Energy bounds for the spin-½ Heisenberg–Ising chain with Fibonacci bonds

An infinite chain has spins Sₙ of length ½ (ħ = 1). A bond of type A adds 0.5 Sₙ·Sₙ₊₁ to H, and one of type B adds SᶻₙSᶻₙ₊₁. The letters are those of the infinite word that A → AB, B → A generates. Bound the ground-state energy per site, e.

Bounds are rounded outwards (lower ones down, upper ones up). Gaps come from the printed bounds.

The word begins ABAABABAABAABABAABABAABA. The letter counts transform by [[1, 1], [1, 0]], with leading eigenvalue (1 + √5)/2, so A and B have frequencies (−1 + √5)/2 and (3 − √5)/2. Counting longer words in the substituted ones gives theirs likewise. Share each term equally among the windows of three spins that hold it. H is the sum of the windows' operators, so e is at least the mean of their lowest levels.

bonds | frequency | operator | lowest level
AA | −2 + √5 | 0.25 S₁·S₂ + 0.25 S₂·S₃ | −0.25
AB | (3 − √5)/2 | 0.25 S₁·S₂ + 0.5 Sᶻ₂Sᶻ₃ | −(1 + 2√2)/16 ≈ −0.2393
BA | (3 − √5)/2 | 0.5 Sᶻ₁Sᶻ₂ + 0.25 S₂·S₃ | −(1 + 2√2)/16 ≈ −0.2393

So e ≥ −0.2419.

On four spins equal shares give −0.2470. Shares may depend on the word, if they still add up along the chain. These optimized and rounded ones do better:

bonds | frequency | operator | lowest level
AAB | −2 + √5 | 0.2 S₁·S₂ + 0.3 S₂·S₃ + 0.5 Sᶻ₃Sᶻ₄ | −0.3422
ABA | (3 − √5)/2 | 0 | 0
BAA | −2 + √5 | 0.5 Sᶻ₁Sᶻ₂ + 0.3 S₂·S₃ + 0.2 S₃·S₄ | −0.3422
BAB | (7 − 3√5)/2 | 0.5 Sᶻ₁Sᶻ₂ + 0.5 S₂·S₃ + 0.5 Sᶻ₃Sᶻ₄ | −(1 + 2√2)/8 ≈ −0.4786

So e ≥ −0.2314.

On five spins equal shares give −0.2333. These optimized and rounded ones do better:

bonds | frequency | operator | lowest level
AABA | −2 + √5 | 0.16 S₁·S₂ + 0.26 S₂·S₃ + 0.5 Sᶻ₃Sᶻ₄ + 0.08 S₄·S₅ | −0.33486
ABAA | −2 + √5 | 0.08 S₁·S₂ + 0.5 Sᶻ₂Sᶻ₃ + 0.26 S₃·S₄ + 0.16 S₄·S₅ | −0.33486
ABAB | (7 − 3√5)/2 | 0.08 S₁·S₂ + 0.32 Sᶻ₂Sᶻ₃ + 0.18 S₃·S₄ + 0.18 Sᶻ₄Sᶻ₅ | −0.23507
BAAB | −2 + √5 | 0 | 0
BABA | (7 − 3√5)/2 | 0.18 Sᶻ₁Sᶻ₂ + 0.16 S₂·S₃ + 0.32 Sᶻ₃Sᶻ₄ + 0.08 S₄·S₅ | −0.22343

So e ≥ −0.2250.

From above, cut the chain into blocks in symmetrized ground states, so that cut bonds average to zero. For example, open blocks have ground energies −0.375 for A, −0.250 for B, −0.703 for AAB, −0.809 for ABA and −0.684 for BAB. Optimized cuts give e ≤ −0.165 for blocks of up to 2 spins, −0.188 for 4, −0.195 for 6, −0.200 for 8, −0.203 for 10, −0.206 for 12 and −0.207 for 14. With up to six, the main blocks are ABABA (21% of the spins), BAABA (16%) and ABAAB (13%). After 15 substitutions A and B become blocks of 1597 and 987 spins that tile the chain with the frequencies of A and B. On them, matrix-product states of bond dimension 16 have energies of at most −348.34 and −215.21, so the mean energy over the mean length gives e ≤ −0.21810.

In the optimized lower bounds below, each window may pass to the next any operator on their common spins, which can beat the shares printed above. A gap is the distance to −0.21810, as a fraction of |e| ≈ 0.21810.

spins | words | equal shares | gap | optimized | gap | time
3 | 3 | −0.2419 | 11% | −0.2419 | 11% | 0.06 s
4 | 4 | −0.2470 | 13% | −0.2311 | 6.0% | 0.1 s
5 | 5 | −0.2333 | 7.0% | −0.2208 | 1.2% | 0.3 s
6 | 6 | −0.233 | 6.8% | −0.2194 | 0.60% | 0.6 s
7 | 7 | −0.229 | 5.0% | −0.21823 | 0.060% | 4 s

Hence −0.21823 ≤ e ≤ −0.21810. The lower bound comes from the optimized windows of seven spins in this table, by a separate certificate that is not printed.